An atom without the Pauli principle: 17 bosons around a charge 17

In atomic units and in the continuum, 17 bosons of unit mass around a fixed charge 17 have H = Σ (pᵢ²/2 − 17/rᵢ) + Σ 1/rᵢⱼ, with 136 pairs. Bound the lowest energy E.

Final and intermediate bounds are rounded outwards (lower ones down, upper ones up). Gaps and percentages come from the printed numbers.

1. No repulsion. All 17 can be in 1s, so E ≥ −17·17²/2 = −4913/2 ≥ −2457.

2. Pair projections. Let Pᵢ project particle i on e^(−17r), outside which its energy is at least −289/8. Two particles in e^(−17r) have ⟨r₁₂⟩ = 35/272, so by Cauchy–Schwarz 1/rᵢⱼ ≥ (272/35)PᵢPⱼ. With n = Σ Pᵢ,
H ≥ −4913/8 − 867n/8 + (136/35)n(n − 1).
Raising n lowers this while n < 1785/128, so the worst n is 14: E ≥ −4913/8 − 6069/4 + 707.2 ≥ −1425.

3. Onsager's inequality with a fitted potential. The kernel (1 − e^(−μr))/r < 1/r is positive definite, and completing its square about a potential u(r)/r with u(0) = 0 gives Σ 1/rᵢⱼ ≥ Σ u(rᵢ)/rᵢ − ½∫(u′² + u″²/μ²)dr − 17μ/2. Choose a positive orbital φ with the cusp 17, and read off the Φ = u/r that makes it the ground state of p²/2 − 17/r + Φ. The rows are at and near φ's optimized power.
For φ = y·e^(−10r) with y = 1/(1 + 7r), the level is −50 and Φ = 119y + 49y². Then u′ = 70y² + 98y³, u″ = −7(140y³ + 294y⁴) and dr = −dy/(7y²), so
∫u′² = (70²/3 + 70·49 + 0.8·49²)/7 ≤ 997.8, ∫u″² = 7·(0.8·70² + 4·70·49 + 36·49²/7) ≤ 210000,
and μ = 30 gives E ≥ −17·50 − 997.8/2 − 210000/(2·30²) − 255 ≥ −1721.
For φ = y^2.2·e^(−6.66r) with y = 1/(1 + 4.7r), the level is −22.1778 and Φ = 117.4624y + 77.7568y². Then u′ = 39.7056y² + 155.5136y³, u″ = −4.7(79.4112y³ + 466.5408y⁴) and dr = −dy/(4.7y²), so
∫u′² = (39.7056²/3 + 39.7056·77.7568 + 0.8·77.7568²)/4.7 ≤ 1798, ∫u″² = 4.7·(0.8·39.7056² + 4·39.7056·77.7568 + 36·77.7568²/7) ≤ 210200,
and μ = 30 gives E ≥ −17·22.1778 − 1798/2 − 210200/(2·30²) − 255 ≥ −1648.

4. A trial state. All 17 in e^(−ζr), where ⟨1/r₁₂⟩ = 5ζ/8, have ⟨H⟩ = 17ζ²/2 − 289ζ + 85ζ. At ζ = 12, E ≤ −17·12²/2 = −1224.

Result: −1425 ≤ E ≤ −1224. Relative to the trial energy's rise above step 1, 1233, the gaps are 16.3% (pair projections) and 34.4% (Onsager, fitted orbital). The best product state has −1257 (uncertified), 168 above the lower bound and 33 below the upper. For the power 2.2, the terms in μ come to about 372, or 87.7% of that bound's gap of 424.

Second case. 17 bosons of unit mass around a fixed charge 21 have H = Σ (pᵢ²/2 − 21/rᵢ) + Σ 1/rᵢⱼ, with 136 pairs.

1. No repulsion. All 17 can be in 1s, so E ≥ −17·21²/2 = −7497/2 ≥ −3749.

2. Pair projections. Let Pᵢ project particle i on e^(−21r), outside which its energy is at least −441/8. Two particles in e^(−21r) have ⟨r₁₂⟩ = 5/48, so by Cauchy–Schwarz 1/rᵢⱼ ≥ 9.6PᵢPⱼ. With n = Σ Pᵢ,
H ≥ −7497/8 − 1323n/8 + 4.8n(n − 1).
Raising n lowers this while n < 2205/128, so the worst n is 17: E ≥ −7497/8 − 22491/8 + 1305.6 ≥ −2443.

3. Onsager's inequality with a fitted potential. The kernel (1 − e^(−μr))/r < 1/r is positive definite, and completing its square about a potential u(r)/r with u(0) = 0 gives Σ 1/rᵢⱼ ≥ Σ u(rᵢ)/rᵢ − ½∫(u′² + u″²/μ²)dr − 17μ/2.
For φ = y^0.7·e^(−14r) with y = 1/(1 + 10r), the level is −98 and Φ = 168y + 59.5y². Then u′ = 108.5y² + 119y³, u″ = −10(217y³ + 357y⁴) and dr = −dy/(10y²), so
∫u′² = (108.5²/3 + 108.5·59.5 + 0.8·59.5²)/10 ≤ 1322, ∫u″² = 10·(0.8·108.5² + 4·108.5·59.5 + 36·59.5²/7) ≤ 534500,
and μ = 40 gives E ≥ −17·98 − 1322/2 − 534500/(2·40²) − 340 ≥ −2835.
For φ = y^1.4·e^(−11.2r) with y = 1/(1 + 7r), the level is −62.72 and Φ = 178.36y + 82.32y². Then u′ = 96.04y² + 164.64y³, u″ = −7(192.08y³ + 493.92y⁴) and dr = −dy/(7y²), so
∫u′² = (96.04²/3 + 96.04·82.32 + 0.8·82.32²)/7 ≤ 2344, ∫u″² = 7·(0.8·96.04² + 4·96.04·82.32 + 36·82.32²/7) ≤ 517000,
and μ = 40 gives E ≥ −17·62.72 − 2344/2 − 517000/(2·40²) − 340 ≥ −2740.
For φ = y³·e^(−6.9r) with y = 1/(1 + 4.7r), the level is −23.805 and Φ = 163.56y + 132.54y². Then u′ = 31.02y² + 265.08y³, u″ = −4.7(62.04y³ + 795.24y⁴) and dr = −dy/(4.7y²), so
∫u′² = (31.02²/3 + 31.02·132.54 + 0.8·132.54²)/4.7 ≤ 3934, ∫u″² = 4.7·(0.8·31.02² + 4·31.02·132.54 + 36·132.54²/7) ≤ 505600,
and μ = 40 gives E ≥ −17·23.805 − 3934/2 − 505600/(2·40²) − 340 ≥ −2870.

4. A trial state. All 17 in e^(−ζr), where ⟨1/r₁₂⟩ = 5ζ/8, have ⟨H⟩ = 17ζ²/2 − 357ζ + 85ζ. At ζ = 16, E ≤ −17·16²/2 = −2176.

Result: −2443 ≤ E ≤ −2176. Relative to the trial energy's rise above step 1, 1573, the gaps are 17.0% (pair projections) and 35.9% (Onsager, fitted orbital). The best product state has −2208 (uncertified). For the power 1.4, the terms in μ come to about 502, or 89.0% of that bound's gap of 564.

Third case. 17 bosons of unit mass around a fixed charge 26 have H = Σ (pᵢ²/2 − 26/rᵢ) + Σ 1/rᵢⱼ, with 136 pairs.

1. No repulsion. All 17 can be in 1s, so E ≥ −17·26²/2 = −5746.

2. Pair projections. Let Pᵢ project particle i on e^(−26r), outside which its energy is at least −169/2. Two particles in e^(−26r) have ⟨r₁₂⟩ = 35/416, so by Cauchy–Schwarz 1/rᵢⱼ ≥ (416/35)PᵢPⱼ. With n = Σ Pᵢ,
H ≥ −2873/2 − 507n/2 + (208/35)n(n − 1).
Raising n lowers this while n < 1365/64, so the worst n is 17: E ≥ −2873/2 − 8619/2 + 56576/35 = −144534/35 ≥ −4130.

3. Onsager's inequality with a fitted potential. The kernel (1 − e^(−μr))/r < 1/r is positive definite, and completing its square about a potential u(r)/r with u(0) = 0 gives Σ 1/rᵢⱼ ≥ Σ u(rᵢ)/rᵢ − ½∫(u′² + u″²/μ²)dr − 17μ/2.
For φ = y^0.5·e^(−19r) with y = 1/(1 + 14r), the level is −180.5 and Φ = 231y + 73.5y². Then u′ = 157.5y² + 147y³, u″ = −14(315y³ + 441y⁴) and dr = −dy/(14y²), so
∫u′² = (157.5²/3 + 157.5·73.5 + 0.8·73.5²)/14 ≤ 1727, ∫u″² = 14·(0.8·157.5² + 4·157.5·73.5 + 36·73.5²/7) ≤ 1316000,
and μ = 50 gives E ≥ −17·180.5 − 1727/2 − 1316000/(2·50²) − 425 ≥ −4621.
For φ = y·e^(−17r) with y = 1/(1 + 9r), the level is −144.5 and Φ = 234y + 81y². Then u′ = 153y² + 162y³, u″ = −9(306y³ + 486y⁴) and dr = −dy/(9y²), so
∫u′² = (153²/3 + 153·81 + 0.8·81²)/9 ≤ 2828, ∫u″² = 9·(0.8·153² + 4·153·81 + 36·81²/7) ≤ 918400,
and μ = 50 gives E ≥ −17·144.5 − 2828/2 − 918400/(2·50²) − 425 ≥ −4480.
For φ = y²·e^(−14r) with y = 1/(1 + 6r), the level is −98 and Φ = 240y + 108y². Then u′ = 132y² + 216y³, u″ = −6(264y³ + 648y⁴) and dr = −dy/(6y²), so
∫u′² = (132²/3 + 132·108 + 0.8·108²)/6 ≤ 4900, ∫u″² = 6·(0.8·132² + 4·132·108 + 36·108²/7) ≤ 785700,
and μ = 50 gives E ≥ −17·98 − 4900/2 − 785700/(2·50²) − 425 ≥ −4699.

4. A trial state. All 17 in e^(−ζr), where ⟨1/r₁₂⟩ = 5ζ/8, have ⟨H⟩ = 17ζ²/2 − 442ζ + 85ζ. At ζ = 21, E ≤ −17·21²/2 = −7497/2 ≤ −3748.

Result: −4130 ≤ E ≤ −3748. Relative to the trial energy's rise above step 1, 1998, the gaps are 19.1% (pair projections) and 36.6% (Onsager, fitted orbital). The best product state has −3780 (uncertified). For the power 1, the terms in μ come to about 609, or 83.2% of that bound's gap of 732.